Certified bond orders and spin densities of a seven-site cluster with 15 bonds in the Hubbard model

The seven sites have one orbital each, and the 15 bonds are 1–2–…–7, 1–3, 1–5, 1–7, 2–5, 2–7, 3–6, 3–7, 4–7 and 5–7. The Hamiltonian is H = −t Σ hᵢⱼ + U Σ nᵢ↑nᵢ↓, where hᵢⱼ = Σσ (c†ᵢσ cⱼσ + h.c.) hops along a bond. Here t = 1 and U = 1, so energies are in units of t.

Consider the lowest state of this finite lattice model with nine electrons and total spin S = Sᶻ = 1/2, or the equal mixture if there are several. We bound its expectation values of 12 local operators X, such as h₄₇, Sᶻ₁, n₇↑n₇↓ and S₄·S₇. A bond's order is ⟨hᵢⱼ⟩/2.

Bounds are rounded outwards (lower ones down, upper ones up). Ratios and percentages come from the printed numbers.

The one-electron levels are −4.455, −0.519, 0 (twice), 1, 1.286 and 2.689, so nine free electrons leave an open shell, with one in the orbital at 1. Site by site, the frontier orbital is (0.71, −0.71, 0, 0, 0, 0, 0) at 1. A Lanczos vector of spin 1/2 over 735 determinants shows that the lowest doublet has ⟨H⟩ ≤ −6.0433, against −5.9882 for the best determinant found, a correlation energy of 0.0551. So that doublet's ⟨X⟩ lies between the least and greatest values over all moments that obey its ceiling on ⟨H⟩, make ⟨A†B⟩ a positive semidefinite matrix, and have ⟨A†Z⟩ = 0 for Z = Σnᵢ − 9 and the total Sᶻ − 1/2 and S⁺. They are also invariant under the eight permutations of the sites that preserve H. A and B run over 1, cᵢσ, nᵢ, nᵢ↑nᵢ↓, cᵢ↑cᵢ↓ and the spins Sᵢ and the families below, together with adjoints, spin-rotated images and i ↔ j.

level | added | moments | ⟨H⟩ ≥ | room under the ceiling | room/correlation energy | seconds for all X
1 | nᵢ↓cᵢ↑ on the 7 sites | 168 | −6.1270 | 0.0837 | 152% | 2.0
2 | Sᶻᵢcⱼ↑ + S⁻ᵢcⱼ↓ on the 15 bonds | 499 | −6.0595 | 0.0162 | 29% | 12
3 | Sᶻᵢcₖ↑ + S⁻ᵢcₖ↓ on the 6 pairs i, k two bonds apart; c†ⱼ↓cᵢ↑cᵢ↓ on the 15 bonds | 1145 | −6.0452 | 0.0019 | 3.4% | 60
4 | stationarity conditions, ⟨[H, A†B]⟩ = 0, true of any eigenstate, for A and B of the form cᵢ↑ or nᵢ↓cᵢ↑ | 1165 | −6.0446 | 0.0013 | 2.4% | 64

Each end of each interval on ⟨X⟩ has its own verified certificate.

X | free electrons | level 1 | level 2 | level 3 | level 4 | symmetry-averaged trial state
h₁₂ | 0.609 | [0.48, 1.32] | [0.55, 0.78] | [0.6046, 0.6546] | [0.6252, 0.6400] | 0.6274
h₁₃ | 0.464 | [0.28, 0.64] | [0.372, 0.527] | [0.4227, 0.4748] | [0.4447, 0.4521] | 0.4485
h₁₇ | 0.483 | [0.10, 0.73] | [0.29, 0.57] | [0.3886, 0.4820] | [0.4280, 0.4431] | 0.4364
h₃₄ | 0.595 | [0.41, 0.74] | [0.489, 0.626] | [0.5314, 0.5765] | [0.5501, 0.5577] | 0.5540
h₄₇ | 0.765 | [0.48, 1.04] | [0.71, 0.94] | [0.8031, 0.8764] | [0.8332, 0.8463] | 0.8408
h₄₇ − h₁₇ | 0.282 | [−0.17, 0.88] | [0.15, 0.63] | [0.3249, 0.4838] | [0.3916, 0.4172] | 0.4044
Sᶻ₁ | 0.250 | [0.03, 0.30] | [0.205, 0.276] | [0.2523, 0.2616] | [0.2548, 0.2592] | 0.2587
Sᶻ₄ | 0.000 | [−0.065, 0.074] | [−0.034, 0.021] | [−0.0131, −0.0035] | [−0.0092, −0.0073] | −0.0085
n₄↑n₄↓ | 0.655 | [0.46, 0.71] | [0.565, 0.652] | [0.5992, 0.6274] | [0.6086, 0.6169] | 0.6140
n₇↑n₇↓ | 0.058 | [0.021, 0.220] | [0.050, 0.107] | [0.0640, 0.0811] | [0.0693, 0.0749] | 0.0722
S₁·S₂ | 0.059 | [−0.53, 0.53] | [0.008, 0.083] | [0.0580, 0.0702] | [0.0605, 0.0672] | 0.0654
S₄·S₇ | −0.055 | [−0.43, 0.43] | [−0.108, −0.036] | [−0.0791, −0.0631] | [−0.0746, −0.0678] | −0.0710

Level 2 proves that ⟨h₄₇⟩ > ⟨h₁₇⟩. Level 3 proves that the interaction raises ⟨n₇↑n₇↓⟩, that the interaction lowers ⟨S₄·S₇⟩ and that the spin density on site 4 is negative. Subtracting level 4's intervals of h₄₇ and h₁₇ would give [0.3901, 0.4183], 1.10 times as wide as bounding the difference itself.

A worse trial state raises the ceiling. At level 3 the interval for h₁₇ then grows like this:

ceiling raised by | room | interval | width/√room
0 | 0.0019 | [0.3886, 0.4820] | 2.1
0.002 | 0.0039 | [0.3675, 0.5029] | 2.2
0.005 | 0.0069 | [0.3446, 0.5255] | 2.2
0.03 | 0.0319 | [0.2388, 0.6284] | 2.2

From the first row to the third, the width goes as the room to the power 0.51, near the ½ expected if the least energy at fixed ⟨X⟩ is quadratic in ⟨X⟩.